Bounds on the spin states of ions of spin 1/2 and 1 joined by a ligand at 105°

The cluster has five orbitals and seven electrons, with model parameters in eV:
- ion A: orbital d₁ at ε = −4; U = 6
- ligand L: orbitals x and y at ε = −6; U = 3, J = 0.6
- ion B: orbitals d₁ and d₂ at ε = −8; U = 6, J = 1
Each atom has Σ εᵢnᵢ + U Σ nᵢ↑nᵢ↓, plus Kanamori's (U − 5J/2)nᵢnⱼ − 2J Sᵢ·Sⱼ + J(c†ᵢ↑c†ᵢ↓cⱼ↓cⱼ↑ + h.c.) for each pair of its orbitals. The hopping −t Σσ (c†ᵢσ cⱼσ + h.c.) has t = 0.48 for A(d₁)–L(x); t = −0.48 for B(d₁)–L(x); t = 0.37 for A(d₁)–L(y) and B(d₁)–L(y).

E(S) is this finite model's lowest energy with total spin S, measured from −29 eV, the rounded minimum without hopping. Which spin is lowest, and how much of the Hilbert space does a proof need?

Bounds are rounded outwards (lower ones down, upper ones up, after a tiny safety margin that can shift even round values). Differences and percentages come from the printed numbers, and those marked ≤ are rounded up.

Write n(s) for an atom with n electrons and spin s. The atomic multiplets used below are
- A: 0(0) at 0; 1(1/2) at −4; 2(0) at −2
- L: 2(1) at −10.8; 2(0) at −9.6 and −8.4; 3(1/2) at −12; 4(0) at −12
- B: 1(1/2) at −8; 2(1) at −13; 2(0) at −11; 3(1/2) at −11

Sort the states of spin S into classes by the multiplet on each atom. If a state's parts have lengths xₖ, then ⟨H⟩ ≥ Σ fₖxₖ² − 2Σ τₖₗxₖxₗ, where fₖ is class k's atomic energy and τₖₗ, for l < k, is the norm of the hopping between two classes. So this comparison matrix's lowest eigenvalue bounds E(S) from below. H also conserves the parity of the electron count in each of {A(d₁), L(x), L(y), B(d₁)} and B(d₂), so each parity sector can have its own matrix, and E(S) is at least the least of their bounds. Numerically a lowest state lies in (even, odd) for S = 1/2 and 3/2. There the matrix has 10 classes for S = 1/2 and four classes for S = 3/2.

class | A L B | f | τ to earlier rows, S = 1/2 | τ to earlier rows, S = 3/2 | x² at the bound, S = 3/2 | true weight
1 | 1(1/2) 4(0) 2(1) | 0 | – | – | 0.865 | 0.867
2 | 1(1/2) 3(1/2) 3(1/2) | 2 | 0.606 to 1 | 0.606 to 1 | 0.066 | 0.065
3 | 1(1/2) 4(0) 2(0) | 2 | 0.606 to 2 | no such state | – | –
4 | 2(0) 3(1/2) 2(1) | 2 | 0.606 to 1 | 0.606 to 1 | 0.066 | 0.065
5 | 2(0) 3(1/2) 2(0) | 4 | 0.606 to 3 | no such state | – | –
6 | 2(0) 2(1) 3(1/2) | 5.2 | 0.606 to 2, 0.303 to 4, 0.525 to 5 | 0.606 to 2, 0.606 to 4 | 0.003 | 0.003
7 | 0(0) 4(0) 3(1/2) | 6 | 0.857 to 2 | no such state | – | –
8 | 2(0) 2(0) 3(1/2) | 6.4 | 0.606 to 2, 0.525 to 4, 0.303 to 5 | no such state | – | –
9 | 2(0) 4(0) 1(1/2) | 7 | 0.742 to 4, 0.429 to 5 | no such state | – | –
10 | 2(0) 2(0) 3(1/2) | 7.6 | 0.606 to 2, 0.525 to 4, 0.303 to 5 | no such state | – | –

With their entries unrounded, the matrices' lowest eigenvalues are at least −0.38000 and −0.33376. Next, keep all states below a cut in f. Alone they give an upper bound. Keeping their coupling to the rest, whose own block is replaced by floors from its comparison matrix, gives a lower bound. For S = 3/2 the cuts keep 1, 7, 9 and 10 of 10 states. The last row is a verified diagonalization, and the others took 0.1 s in all.

method | E(1/2) | E(3/2)
classes by charge alone | ≥ −0.52353 | ≥ −0.33663
classes by multiplet | ≥ −0.40228 | ≥ −0.33663
classes by multiplet and parity | ≥ −0.38000 | ≥ −0.33376
cut at 1 eV | [−0.380, 0.001] | [−0.334, 0.001]
cut at 3 eV | [−0.33305, −0.31704] | [−0.33270, −0.31704]
cut at 6 eV | [−0.33254, −0.32097] | [−0.33270, −0.33269]
cut at 10 eV | [−0.33254, −0.33253] | [−0.33270, −0.33269]
all states | [−0.332539, −0.332538] | [−0.332691, −0.332690]

For S = 3/2 the multiplet bound in the sector shown misses the last row's upper end by 0.00107 eV, or 0.32% of |E(3/2)|, which measures the gain from hopping. Making the true state's couplings between classes all negative changes nothing, so the slack comes from its parts not attaining the norms and floors. The ground state is a quartet, and the doublet is 0.151 to 0.153 meV higher. Given its upper bound, the rows down to the cut at 6 eV already exclude the other spin shown. Comparing the bounds by multiplet and parity with each other would wrongly favour S = 1/2.

With every hopping scaled, the bound by multiplet and parity and a numerical eigenvector give these brackets.

factor | E(1/2) | E(3/2) | width/|E(3/2)|
0.25 | [−0.02302, −0.02278] | [−0.02280, −0.02279] | ≤0.05%
0.5 | [−0.0928, −0.0892] | [−0.08939, −0.08928] | 0.12%
1.5 | [−0.868, −0.683] | [−0.6870, −0.6833] | 0.54%
2 | [−1.524, −1.105] | [−1.1109, −1.1033] | 0.69%